A strict-correlation bound on the ground state of three electrons hopping on 11 sites of a square lattice

A finite lattice model has three spin-polarized electrons, at most one per site. The sites are A (0,0), B (1,0), C (0,1), D (1,1), E (2,1), F (0,2), G (1,2), H (2,2), J (0,3), K (1,3), L (2,3):

  A B
  C D E
  F G H
  J K L

The softened Coulomb pair energy 500/√(r² + 4) is rounded to w = 224, 204, 177, 167, 144, 139, 134, 121 at squared distances r² = 1, 2, 4, 5, 8, 9, 10, 13. A trap 67r² around G gives the rounded site energies v = A 335, B 268, C 134, D 67, E 134, F 67, G 0, H 67, J 134, K 67, L 134. With n_i counting the particles on site i, the Hamiltonian is Ĥ = T + Σ v_i n_i + W, where W is the total repulsion and T hops with amplitude −t = −30 along the bonds AB, AC, BD, CD, CF, DE, DG, EH, FG, FJ, GH, GK, HL, JK, KL. E₀ is its lowest eigenvalue.

Bounds are rounded outwards (lower ones down, upper ones up). Gaps come from the printed numbers.

The pair energies are
    B   C   D   E   F   G   H   J   K   L
A 224 224 204 167 177 167 144 139 134 121
B     204 224 204 167 177 167 134 139 134
C         224 177 224 204 167 177 167 144
D             224 204 224 204 167 177 167
E                 167 204 224 144 167 177
F                     224 177 224 204 167
G                         224 204 224 204
H                             167 204 224
J                                 224 177
K                                     224

Upper bounds. Without hopping, a best configuration (list of occupied sites) is DGK, with repulsion 224 + 177 + 224 = 625 and site energy 134, so E₀ ≤ 759. A trial vector from diagonalizing 165 states gives E₀ ≤ 647.92, with ⟨n⟩ = A 0.01, B 0.02, C 0.19, D 0.51, E 0.17, F 0.46, G 0.33, H 0.49, J 0.20, K 0.44, L 0.18. Gaps are relative to the 111.08 that hopping gains.

Lower bounds. For any potential u, Ĥ = (T + Σ (v_i + u_i) n_i) + (W − Σ u_i n_i). The first part describes free fermions, and is at least the sum of its lowest filled levels, which are rounded down here. The second is classical, and is at least its minimum over the 165 configurations.
1. Take u = 0. The filled levels sum to −41.39 + 44.35 + 46.31 = 49.27. The classical minimum is 437, at AJL. So E₀ ≥ 486.27 (gap 146%).
2. Take u = −v, which leaves bare hopping. The filled levels sum to −88.43 − 56.73 − 43.50 = −188.66. The classical minimum is 625 + 134 = 759, at DGK (tied with FGH). So E₀ ≥ 570.34 (gap 70%).
3. Take the mean field of the trial occupations, Σ_{j≠i} w_ij ⟨n_j⟩, rounded and shifted: u = (0, 24, 43, 1, 47, 10, 87, 2, 35, 12, 39). The filled levels sum to 6.00 + 54.61 + 57.51 = 118.12. The classical minimum is 445 − 98 = 347, at BJL. So E₀ ≥ 465.12 (gap 165%).
4. Maximize over u, which is Kohn–Sham theory with the strictly correlated functional, and round: u = (0, 15, 64, 100, 63, 98, 148, 97, 59, 95, 58). The filled levels sum to 79.37 + 131.79 + 134.37 = 345.53. The classical minimum is 525 − 243 = 282, at AGK (tied with 9 others). So E₀ ≥ 627.53 (gap 18%).

Before u is rounded, mixtures of the free ground states and of the classical minima share one density, A 0.01, B 0.02, C 0.20, D 0.46, E 0.18, F 0.44, G 0.37, H 0.46, J 0.21, K 0.45, L 0.20 (uncertified). The determinant of the filled levels is itself a trial state, with energy at most 651.9. The gap of 20.39 has two sources: the trial vector lies 3.04 above step 4's sum of levels and 17.35 above its classical minimum. Eight of the vector's likeliest configurations are
configuration | repulsion W | Σu | W − Σu above its minimum | probability
DFH | 204 + 204 + 177 = 585 | 295 | 8 | 0.073
DHK | 204 + 177 + 204 = 585 | 292 | 11 | 0.067
DFK | 204 + 177 + 204 = 585 | 293 | 10 | 0.060
DHJ | 204 + 167 + 167 = 538 | 256 | 0 | 0.052
FHK | 177 + 204 + 204 = 585 | 290 | 13 | 0.049
DFL | 204 + 167 + 167 = 538 | 256 | 0 | 0.049
CHK | 167 + 167 + 204 = 538 | 256 | 0 | 0.046
DGH | 224 + 204 + 224 = 652 | 345 | 25 | 0.043

Changing the hopping, with u optimized anew and each gap relative to that hopping's gain:
t | E₀ ≥, with u = 0 | E₀ ≥, best u | E₀ ≤ | gap
5 | 567.9 | 751.03 | 754.44 | 75%
15 | 545.7 | 708.35 | 726.52 | 56%
30 | 486.2 | 627.53 | 647.92 | 18%
50 | 385.3 | 511.88 | 533.95 | 9.8%
100 | 100.1 | 211.35 | 234.89 | 4.5%
300 | −1124.5 | −1029.27 | −1004.69 | 1.4%